Squares of differential operators for a quartic dispersion

(a) On the line, with p = −i d/dx, let H = p⁴ + (1/2)p² + 6x⁴ − (1/2)x². Enclose E₀, the infimum of ⟨H⟩.
(b) As in (a), with H = p⁴ + (1/2)p² + 6x⁴ − 3x².
(c) As in (a), with H = p⁴ + (1/2)p² + 6x⁴ − 4x².

Bounds are rounded outwards (lower ones down, upper ones up). Gaps and percentages come from the rounded numbers as printed.

(a) H is real, so take ψ real. Products are reduced by parts: ∫fψψ′ = −½∫f′ψ², ∫fψ′ψ″ = −½∫f′ψ′² and ∫fψψ″ = ∫(½f″ψ² − fψ′²).

The squares
  ‖ψ″ + (3/4)ψ‖² = ⟨p⁴ − (3/2)p² + 9/16⟩
  6‖x²ψ − (3/8)ψ‖² = ⟨6x⁴ − (9/2)x² + 27/32⟩
  2‖ψ′ + (11/8)xψ‖² = ⟨2p² + (121/32)x² − 11/4⟩
  (7/32)‖xψ‖² = ⟨(7/32)x²⟩
add up to ⟨H − 43/32⟩, so E₀ ≥ 43/32 > 1.34.

Mixing xψ′ into the squares does better:
  ‖ψ″ + (61/25)x²ψ + (11/5)xψ′ + (26/25)ψ‖² = ⟨p⁴ − (1/25)px²p − (107/25)p² + (3721/625)x⁴ − (6893/625)x² + 2296/625⟩
  (29/625)‖x²ψ + (20/29)xψ′ − (11/29)ψ‖² = ⟨(16/725)px²p + (29/625)x⁴ − (82/625)x² + 341/18125⟩
  (13/725)‖xψ′ + (3/13)ψ‖² = ⟨(13/725)px²p − 6/1885⟩
  (239/50)‖ψ′ + (356/239)xψ‖² = ⟨(239/50)p² + (63368/5975)x² − 178/25⟩
  (651/11950)‖xψ‖² = ⟨(651/11950)x²⟩
These add up to ⟨H − 223/65⟩, so E₀ ≥ 223/65 > 3.43.

The state e^(−3x²/4) has ⟨p⁴⟩ = 27/16, ⟨p²⟩ = 3/4, ⟨x⁴⟩ = 1/3 and ⟨x²⟩ = 1/3, so E₀ ≤ 27/16 + 3/8 + 2 − 1/6 = 187/48 < 3.90.

The state (1 + 2x²/3)e^(−7x²/6) has ⟨p⁴⟩ = 637/396, ⟨p²⟩ = 49/66, ⟨x⁴⟩ = 9/28 and ⟨x²⟩ = 53/154, so E₀ ≤ 637/396 + 49/132 + 27/14 − 53/308 = 10357/2772 < 3.74.

So 3.43 ≤ E₀ ≤ 3.74, a gap of 8.5% of the height above the least value of H's Weyl symbol (3.66). Numerically (uncertified) E₀ ≈ 3.645. On the same scale the lower bounds 1.34 and 3.43 miss it by 63% and 5.9%, and the upper bounds 3.90 and 3.74 by 7.0% and 2.6%.

(b) The squares
  ‖ψ″ + (2/3)ψ‖² = ⟨p⁴ − (4/3)p² + 4/9⟩
  6‖x²ψ − (4/9)ψ‖² = ⟨6x⁴ − (16/3)x² + 32/27⟩
  (11/6)‖ψ′ + (12/11)xψ‖² = ⟨(11/6)p² + (24/11)x² − 2⟩
  (5/33)‖xψ‖² = ⟨(5/33)x²⟩
add up to ⟨H − 10/27⟩, so E₀ ≥ 10/27 > 0.37.

Mixing xψ′ into the squares does better:
  ‖ψ″ + (61/25)x²ψ + (11/5)xψ′ + (23/25)ψ‖² = ⟨p⁴ − (1/25)px²p − (101/25)p² + (3721/625)x⁴ − (7259/625)x² + 2314/625⟩
  (29/625)‖x²ψ + (20/29)xψ′ − (3/29)ψ‖² = ⟨(16/725)px²p + (29/625)x⁴ − (66/625)x² + 69/18125⟩
  (13/725)‖xψ′ + (14/13)ψ‖² = ⟨(13/725)px²p + 14/9425⟩
  (227/50)‖ψ′ + (314/227)xψ‖² = ⟨(227/50)p² + (49298/5675)x² − 157/25⟩
  (188/5675)‖xψ‖² = ⟨(188/5675)x²⟩
These add up to ⟨H − 836/325⟩, so E₀ ≥ 836/325 > 2.57.

The state e^(−3x²/4) has ⟨p⁴⟩ = 27/16, ⟨p²⟩ = 3/4, ⟨x⁴⟩ = 1/3 and ⟨x²⟩ = 1/3, so E₀ ≤ 27/16 + 3/8 + 2 − 1 = 49/16 < 3.07.

The state (1 + x²/2)e^(−x²) has ⟨p⁴⟩ = 105/83, ⟨p²⟩ = 55/83, ⟨x⁴⟩ = 537/1328 and ⟨x²⟩ = 127/332, so E₀ ≤ 105/83 + 55/166 + 1611/664 − 381/332 = 23/8 < 2.88.

So 2.57 ≤ E₀ ≤ 2.88, a gap of 9.8% of the height above the least value of H's Weyl symbol (3.15). Numerically (uncertified) E₀ ≈ 2.771. On the same scale the lower bounds 0.37 and 2.57 miss it by 76% and 6.4%, and the upper bounds 3.07 and 2.88 by 9.5% and 3.5%.

(c) The squares
  ‖ψ″ + (1/2)ψ‖² = ⟨p⁴ − p² + 1/4⟩
  6‖x²ψ − (11/24)ψ‖² = ⟨6x⁴ − (11/2)x² + 121/96⟩
  (3/2)‖ψ′ + xψ‖² = ⟨(3/2)p² + (3/2)x² − 3/2⟩
add up to ⟨H + 1/96⟩, so E₀ ≥ −1/96 > −0.02.

Mixing xψ′ into the squares does better:
  ‖ψ″ + (39/16)x²ψ + (35/16)xψ′ + (7/8)ψ‖² = ⟨p⁴ − (23/256)px²p − (63/16)p² + (1521/256)x⁴ − (3003/256)x² + 477/128⟩
  (15/256)‖x²ψ + (11/15)xψ′ − (6/5)ψ‖² = ⟨(121/3840)px²p + (15/256)x⁴ − (69/256)x² + 87/640⟩
  (7/120)‖xψ′ + (3/14)ψ‖² = ⟨(7/120)px²p − 11/1120⟩
  (71/16)‖ψ′ + (95/71)xψ‖² = ⟨(71/16)p² + (9025/1136)x² − 95/16⟩
  (63/1136)‖xψ‖² = ⟨(63/1136)x²⟩
These add up to ⟨H − 467/224⟩, so E₀ ≥ 467/224 > 2.08.

The state e^(−3x²/4) has ⟨p⁴⟩ = 27/16, ⟨p²⟩ = 3/4, ⟨x⁴⟩ = 1/3 and ⟨x²⟩ = 1/3, so E₀ ≤ 27/16 + 3/8 + 2 − 4/3 = 131/48 < 2.73.

The state (1 + x²/2)e^(−x²) has ⟨p⁴⟩ = 105/83, ⟨p²⟩ = 55/83, ⟨x⁴⟩ = 537/1328 and ⟨x²⟩ = 127/332, so E₀ ≤ 105/83 + 55/166 + 1611/664 − 127/83 = 1655/664 < 2.50.

So 2.08 ≤ E₀ ≤ 2.50, a gap of 14% of the height above the least value of H's Weyl symbol (3.07). Numerically (uncertified) E₀ ≈ 2.404. On the same scale the lower bounds −0.02 and 2.08 miss it by 79% and 11%, and the upper bounds 2.73 and 2.50 by 11% and 3.1%.